The best order of 5 unequal parallel dipoles in a linear harmonic trap

5 classical particles move on the x axis: 1 of kind A (moment q = 1, trap energy 0.5x²), 1 of kind B (moment q = 2, trap energy x²), 2 of kind C (moment q = 3, trap energy 1.5x²) and 1 of kind D (moment q = 6, trap energy 3x²). A pair at distance r adds qq′/r³. Find the order in the ground state, and enclose its energy E₀.

Bounds, including the cost of other orders, are rounded outwards (lower ones down, upper ones up), and the closest rival's energy down and its slack up. Percentages come from the printed bounds.

Clusters first. Write each trap energy as kx²/2. The k total 15, so Lagrange's identity bounds the trap energy below by Σ_pairs kk′r²/30, and each pair can be minimized alone.
pair | number | energy | best r | minimum
AB | 1 | (1/15)r² + 2/r³ | 2.141 | 0.5094
AC | 2 | (1/10)r² + 3/r³ | 2.141 | 0.7641
AD | 1 | (1/5)r² + 6/r³ | 2.141 | 1.5281
BC | 2 | (1/5)r² + 6/r³ | 2.141 | 1.5281
BD | 1 | (2/5)r² + 12/r³ | 2.141 | 3.0563
CC | 1 | (3/10)r² + 9/r³ | 2.141 | 2.2922
CD | 2 | (3/5)r² + 18/r³ | 2.141 | 4.5844
So E₀ ≥ 21.13. The sum of a triple's three such pair energies has the minimum (certified as below) ACB 3.383 (×2), ADB 5.740 (×1), ACC 4.647 (×1), ADC 7.813 (×2), BCC 6.898 (×1), BDC 10.969 (×2), CDC 14.069 (×1). Each pair lies in 3 triples, and dividing the total by 3 gives E₀ ≥ 25.22. The 5 clusters of 4, divided by 3, give 29.81.

In a fixed order each pair energy is convex in x′ − x, so it lies above its tangent at trial positions, a constant force 3qq′/r⁴. The particles then decouple. With G the net force on one from the others, minimizing kx²/2 − Gx gives E ≥ E_trial − Σ (kx − G)²/(2k) for that whole order. Take ACDCB at −3.1, −1.8, −0.2, 1.4, 2.8. For each later particle, a row gives the distance, the pair energy and the force on that particle.
A₁ | 1.3, 1.365, 3.151 | 2.9, 0.246, 0.254 | 4.5, 0.033, 0.022 | 5.9, 0.01, 0.005
C₂ | 1.6, 4.395, 8.24 | 3.2, 0.275, 0.257 | 4.6, 0.062, 0.04
D₃ | 1.6, 4.395, 8.24 | 3, 0.444, 0.444
C₄ | 1.4, 2.187, 4.686
particle | G | kx | slack
A₁ | −3.432 | −3.1 | 0.055
C₂ | −5.386 | −5.4 | 3.3×10⁻⁵
D₃ | −0.19 | −1.2 | 0.085
C₄ | 3.833 | 4.2 | 0.022
B₅ | 5.175 | 5.6 | 0.045
The rows' pair energies sum to 1.654 + 4.732 + 4.839 + 2.187, and the trap adds 20.565. The minimum for ACDCB is therefore in [33.76, 33.98].

trial for ACDCB | lower | upper | gap/E₀
equal spacing 1.5 from −3.2, matched to the equilibrium | 28.0 | 34.4 | 19%
equilibrium rounded to 0.1 | 33.76 | 33.98 | 0.65%
equilibrium rounded to 0.01 | 33.9505 | 33.9528 | 0.0068%
equilibrium rounded to 0.001 | 33.952491 | 33.952571 | 0.00024%
Measured from the final upper bound, the cluster bounds leave 38%, 26% and 12%.

The closest rival, ABDCC, taken at −3.24, −2.04, −0.52, 1.03, 2.45, has the unbalanced forces −0.018, −0.018, 0.144, −0.145, 0.038, so it can't go below its energy less its slack, 34.681 − 0.006 = 34.675. Certifying all 30 orders (up to reflection) at their equilibria, in interval arithmetic, took 0.04 s. The table has the lowest 14 and the highest two.
rank | order | spacings | E, at least
1 | ACDCB | 1.33, 1.61, 1.57, 1.38 | 33.952563
2 | ABDCC | 1.20, 1.52, 1.55, 1.42 | 34.681
3 | ACCDB | 1.31, 1.35, 1.53, 1.64 | 34.751
4 | ABCDC | 1.18, 1.27, 1.54, 1.69 | 34.893
5 | ACDBC | 1.33, 1.61, 1.43, 1.29 | 34.98
6 | ACBDC | 1.31, 1.23, 1.40, 1.69 | 35.53
7 | ADCCB | 1.59, 1.53, 1.32, 1.36 | 35.59
8 | BADCC | 1.07, 1.31, 1.54, 1.42 | 35.64
9 | BCDAC | 1.37, 1.56, 1.27, 1.12 | 35.74
10 | BACDC | 1.05, 1.08, 1.53, 1.69 | 36.03
11 | BCADC | 1.35, 1.03, 1.21, 1.68 | 36.69
12 | CADBC | 1.11, 1.26, 1.42, 1.29 | 36.79
13 | ADCBC | 1.59, 1.52, 1.19, 1.27 | 36.80
14 | BDCAC | 1.64, 1.52, 1.05, 1.09 | 36.86
29 | CCBAD | 1.38, 1.15, 0.90, 1.19 | 41.39
30 | CCABD | 1.37, 0.98, 0.89, 1.37 | 41.63
The first equilibrium's energy is at most 33.952564. So 33.952563 ≤ E₀ ≤ 33.952564, and the ground state is ACDCB. Any inequivalent order costs at least 0.72 more, about 2.1% of E₀.